First hole band in a continuum model of twisted bilayer WSe₂ at 3°, with a 5 meV bias

Take a moiré period of 6.3 nm and a mass of 0.43 mₑ, rounded so that a wave p = (h, j), in reciprocal vectors 60° apart, costs 118|p|² = 118(h² + hj + j²) meV. Summing over g = (1, 0), (−1, 1), (0, −1), and with illustrative couplings, one valley's holes see −30 Σ cos(g·r + 90°) + 2.5 in layer 1 and −30 Σ cos(g·r − 90°) − 2.5 in layer 2. Tunnelling out of layer 2 multiplies by −13 Σ exp(iq·r), over q = (−1/3, −1/3), (2/3, −1/3), (−1/3, 2/3). Bloch vector k has p = k + G + K in layer 1 and k + G − K in layer 2, with K = (1/3, 1/3). G is any reciprocal vector. With bands E₁(k) ≤ E₂(k) ≤ …, bound the first one's width W and the gap Δ = min E₂ − max E₁, and test whether the band is topological.

Bounds not marked as approximate are rounded outwards (lower ones down, upper ones up), scaled squared distances up and margins down. Percentages and bounds on W and Δ come from the printed numbers.

The potential is at least −80.5 and the tunnelling at most 39 in norm, so H ≥ 118|p|² − 119.5. Using that on the waves beyond a cutoff, in the Schur complement, gives a lower matrix to set against Ritz's. At Γ and ±K, combine each wave with its turns by 120°, which takes (1, 0) to (−1, 1), and by 240°, weighted by 1, ωᵐ and ω²ᵐ, with ω = exp(2πi/3). H conserves this rotation index m, and the waves with |p|² ≤ 1/3 give these small matrices:

k | m | layer: diagonal entry | size of coupling | lowest level ≤ | with more waves
Γ | 0 | 1: 118/3 + 2.5 − 30 cos 90° = 251/6; 2: 118/3 − 2.5 − 30 cos 90° = 221/6 | 26 | 13.3 | [10.6, 10.7]
Γ | 1 | 1: 118/3 + 2.5 − 30 cos 210° ≈ 67.81; 2: 118/3 − 2.5 − 30 cos 210° ≈ 62.81 | 13 | 52.1 | [37.9, 38.0]
Γ | 2 | 1: 118/3 + 2.5 − 30 cos 330° ≈ 15.85; 2: 118/3 − 2.5 − 30 cos 330° ≈ 10.85 | 13 | 0.2 | [−2.9, −2.8]
K | 0 | 1: 118/3 + 2.5 − 30 cos 90° = 251/6; 2: −2.5 | 13√3 | −11.9 | [−20.8, −20.7]
K | 1 | 1: 118/3 + 2.5 − 30 cos 330° ≈ 15.85 | – | 15.9 | [7.0, 7.1]
K | 2 | 1: 118/3 + 2.5 − 30 cos 210° ≈ 67.81 | – | 67.9 | [51.4, 51.5]
−K | 0 | 1: 2.5; 2: 118/3 − 2.5 − 30 cos 90° = 221/6 | 13√3 | −8.6 | [−17.1, −17.0]
−K | 1 | 2: 118/3 − 2.5 − 30 cos 330° ≈ 10.85 | – | 10.9 | [2.2, 2.3]
−K | 2 | 2: 118/3 − 2.5 − 30 cos 210° ≈ 62.81 | – | 62.9 | [47.6, 47.7]

In the whole zone |k| ≤ 1/√3, and one lower matrix serves for all levels below 12 if the omitted waves lie higher:

waves | omitted waves at least | upper − lower for E₁ and E₂ at the corners
24 | 118(√(13/3) − 1/√3)² − 119.5 ≈ 148 | up to about 1.3
42 | 118(√(19/3) − 1/√3)² − 119.5 ≈ 324 | up to about 0.029
72 | 118(√(31/3) − 1/√3)² − 119.5 ≈ 701 | up to about 9.3×10⁻⁵

The rotations and a mirror with complex conjugation leave 1/6 of the zone, a triangle with corners Γ = (0, 0), K′ = (2/3, −1/3) and K = (1/3, 1/3) (K′ is equivalent to −K). Cut it into cells, and let μ ≤ E₁ be the lower matrix's least eigenvalue. For any point c, μ − 118|k − c|² is concave in k, so its least value at the corners bounds the whole cell. With rounded entries, four triangles give E₁ ≥ −24.5:

corners | μ there | c | 118 × squared distance to c | least difference
Γ, (1/3, −1/6), (1/6, 1/6) | −2.9, −12.0, −14.3 | (0.23, 0.04) | 7.6, 3.8, 1.5 | −15.8
(1/6, 1/6), (1/3, −1/6), K | −14.3, −12.0, −20.8 | (0.33, 0.16) | 3.1, 12.5, 3.7 | −24.5
(1/3, −1/6), (1/2, 0), K | −12.0, −16.4, −20.8 | (0.33, 0.16) | 12.5, 3.3, 3.7 | −24.5
(1/3, −1/6), K′, (1/2, 0) | −12.0, −17.1, −16.4 | (0.59, −0.18) | 7.4, 2.1, 2.9 | −19.4

From above, freeze each cell's lowest state at its centre. Its energy is convex in k, so the corners prove E₁ ≤ 1.2:

corners | frozen state's energy there
Γ, (1/6, −1/12), (1/6, 1/6) | 1.2, −3.9, −9.8
(1/6, −1/12), (1/3, −1/6), (1/6, 1/6) | −4.8, −8.7, −8.4
(1/6, 1/6), (1/3, −1/6), K | −13.6, −0.7, −17.1
(1/3, −1/6), K′, K | −8.1, −7.5, −3.9

E₂ is bounded from below like E₁, after adding to the lower matrix a large multiple of the projector on the centre's lowest state, which has rank one. Conversely, E₁ ≤ −20.793 at K, E₁ ≥ −2.875 at Γ and E₂ ≤ −0.563 at about (0.529, −0.057), found by the bisection below, so Δ ≤ 2.312 and W ≥ 17.918. The slack is the distance to that, as a share of it. Now bisect the worst cell repeatedly, each half keeping its parent's bound if that is better. Here the corner values and distances aren't rounded.

triangles, at most | min E₁ ≥ | max E₁ ≤ | min E₂ ≥ | W ≤ | slack | time
4 | −24.4 | 1.2 | −6.3 | 25.6 | 43% | 0.2 s
16 | −20.807 | −2.848 | −0.972 | 17.959 | 0.23% | 0.7 s
64 | −20.807 | −2.848 | −0.566 | 17.959 | 0.23% | 1.7 s

So 17.918 ≤ W ≤ 17.959 and 2.282 ≤ Δ ≤ 2.312 meV. The band is isolated, with Δ/W ≥ 0.12, and has m = 2, 0 and 0 at Γ, K and −K. Up to sign, their sum is the Chern number modulo 3, so it isn't zero.

As the phase varies from its 90°, these are the lowest state's m and the least margin by which it lies below the next:

phase | Γ | K | −K
10° | 0, by 58 | 0, by 59 | 0, by 57
40° | 0, by 37 | 0, by 56 | 0, by 53
70° | 0, by 6.7 | 0, by 37 | 0, by 30
100° | 2, by 16 | 0, by 24 | 0, by 16
130° | 2, by 15 | 0, by 22 | 0, by 13
160° | 2, by 18 | 0, by 27 | 0, by 18

So bands 1 and 2 touch at Γ between 70 and 100°.